Band minimum with Raman-type spin–orbit coupling, in a rectangular lattice with plane group p2mg

A spin-½ particle in the infinite plane has H = p² + 0.5 p₁σy + 0.05 σz + V, where p₁ and p₂ are the components of −i∇ along ∇x and across it (on the side of ∇y), and

V = 2.5 C₁ − 2 C₂
C₁ = sin x sin y
C₂ = cos 2x cos y

The coordinates are the phases bᵢ·r of the cell's reciprocal basis, so ∇² = ∂x² + 1.5∂y², with energies in units of ħ²b₁²/2m. Reciprocal vectors G = (h, j) have integer entries, and |G|² = h² + 1.5j². Bound its least energy E₁ over all Bloch vectors.

Bounds are rounded outwards (lower ones down, upper ones up), and squared distances are rounded up. Percentages come from the printed numbers.

Term by term V ≥ −(2.5×1 + 2×1) = −4.5, and subdividing the cell proves V ≥ v = −3.21. First bound E₀, the least energy of p² + V, whose eigenfunction is positive and so fully symmetric.

function | t = p² | mean square
f₁ = 1 | 0 | 1
f₂ = sin x sin y | 2.5 | 1/4
f₃ = cos 2x | 4 | 1/2
f₄ = cos 2x cos y | 5.5 | 1/4
f₅ = cos 2y | 6 | 1/2
f₆ = sin x sin 2y | 7 | 1/4
f₇ = cos 2x cos 2y | 10 | 1/4
f₈ = sin 3x sin 2y | 15 | 1/4

C₁f₁ = f₂
C₂f₁ = f₄
Vf₁ = 2.5 f₂ − 2 f₄
C₁f₂ = (1/4) f₁ − (1/4) f₃ − (1/4) f₅ + (1/4) f₇
C₂f₂ = −(1/4) f₆ + (1/4) f₈
Vf₂ = 0.625 f₁ − 0.625 f₃ − 0.625 f₅ + 0.5 f₆ + 0.625 f₇ − 0.5 f₈

Orthogonal to f₁ and f₂, p² + V ≥ t + v ≥ 1.5 − 3.21 = −1.71. So E = −1.711 is a lower bound if the Schur complement of p² + V − E on f₁ and f₂ is nonnegative. Each other function lowers that by at most the product of its couplings over t + v − E, which leaves [[a, b], [b, c]], with
a = 1.711 − 1/4.001 ≥ 1.461
c = 1.05275 − 0.1953125/2.501 − 0.1953125/4.501 − 0.0625/5.501 − (25/256)/8.501 − 0.0625/13.501 ≥ 0.9037
b = 0.625
As a > 0 and ac ≥ b², E₀ ≥ −1.711. From above, f₁ + u f₂ has energy (1.25 u + 0.625 u²)/(1 + 0.25 u²), and u = −0.83 gives E₀ ≤ −0.517. More functions give −0.71717 ≤ E₀ ≤ −0.71716.

Without V the least energy is min [p² − √(0.25 p² + 0.0025)] = −0.0725, so E₁ ≥ −3.2825. Multiplying the minimizing spinor plane wave by that eigenfunction gives E₁ ≤ E₀ − 0.0725 ≤ −0.7896. Completing squares, H = (p₁ + 0.25σy)² + p₂² − 0.0625 + 0.05σz + V. A gauge field, even a matrix one, can't bring the kinetic energy below that of the spinor's modulus, so this diamagnetic inequality gives E₁ ≥ E₀ − 0.0625 − 0.05 ≥ −0.8297. Or give a share s of p² to the spin terms and the rest to V, and add the two parts' least energies. These rows include the best of s = 0.1, 0.2, …, 0.9:

s | spin part ≥ | lattice part ≥ | E₁ ≥
0.1 | −0.6260 | −0.7803 | −1.4063
0.3 | −0.2114 | −0.9428 | −1.1542
0.5 | −0.1300 | −1.1793 | −1.3093

V's symmetries, with the spin turned to match and time reversed for each reflection, leave 1/4 of the zone, a quadrilateral with corners Γ = (0, 0), X = (1/2, 0), Y = (0, 1/2) and S = (1/2, 1/2). Keep 230 spinor waves, and use H ≥ p² − 0.5 |p| − 3.26 on the rest, with |p| ≥ |G| − max |k|, in a Schur complement at energy 0.7, to get a lower matrix. Cut the domain into cells, and let μ be the lower matrix's least eigenvalue at k, which is at most the lowest band there. For any point c, μ − |k − c|² is concave in k, so its least value at the corners bounds the whole cell. With rounded entries, eight triangles give E₁ ≥ −0.8081:

corners | μ there | c | squared distance to c | least difference
Γ, (0, 1/4), (1/8, 1/8) | −0.7885, −0.7417, −0.7804 | (0.03, 0.06) | 0.0063, 0.0551, 0.0154 | −0.7968
Γ, (1/4, 0), (1/8, 1/8) | −0.7885, −0.7941, −0.7804 | (0.14, 0) | 0.0196, 0.0121, 0.0237 | −0.8081
(0, 1/4), Y, (1/4, 1/4) | −0.7417, −0.6389, −0.7434 | (0.13, 0.25) | 0.0169, 0.1107, 0.0144 | −0.7586
(1/8, 1/8), (0, 1/4), (1/4, 1/4) | −0.7804, −0.7417, −0.7434 | (0.13, 0.13) | 0.0001, 0.0385, 0.0360 | −0.7805
(1/8, 1/8), (1/4, 0), (1/4, 1/4) | −0.7804, −0.7941, −0.7434 | (0.23, 0.06) | 0.0174, 0.0058, 0.0546 | −0.7999
(1/4, 0), X, (1/4, 1/4) | −0.7941, −0.7478, −0.7434 | (0.28, 0.06) | 0.0063, 0.0538, 0.0551 | −0.8016
(1/4, 1/4), Y, S | −0.7434, −0.6389, −0.6307 | (0.24, 0.31) | 0.0055, 0.1118, 0.1218 | −0.7525
(1/4, 1/4), X, S | −0.7434, −0.7478, −0.6307 | (0.45, 0.17) | 0.0496, 0.0459, 0.1659 | −0.7966

Ritz's value at about (0.201, 0), found by the bisection below, gives E₁ ≤ −0.795106. The slack is the distance to the best upper bound, as a share of E₀ − E₁ ≈ 0.0779. Now bisect the worst cell repeatedly, each half keeping its parent's bound if that is better. Here the corner values and distances aren't rounded.

method | E₁ ≥ | slack | time
diamagnetic | −0.8297 | 44% | –
sharing, s = 0.3 | −1.1542 | 461% | –
two triangles | −0.8767 | 105% | 0.1 s
eight triangles | −0.8071 | 15% | 0.5 s
30 triangles | −0.795170 | 0.082% | 2.5 s
120 triangles | −0.795107 | 0.0013% | 11 s

So −0.795107 ≤ E₁ ≤ −0.795106. At Γ the band is at least −0.7885, so the minimum isn't there. The spin terms gain between 1.07 and 1.08 times what they do without V. At other couplings:

spin–orbit terms times | E₀ − E₁ | without V | a near-best k
0.5 | [0.0552, 0.0553] | 0.0500 | (0, 0)
1 | [0.0779, 0.0780] | 0.0725 | (0.20, 0)
1.5 | [0.1478, 0.1479] | 0.1451 | (0.36, 0)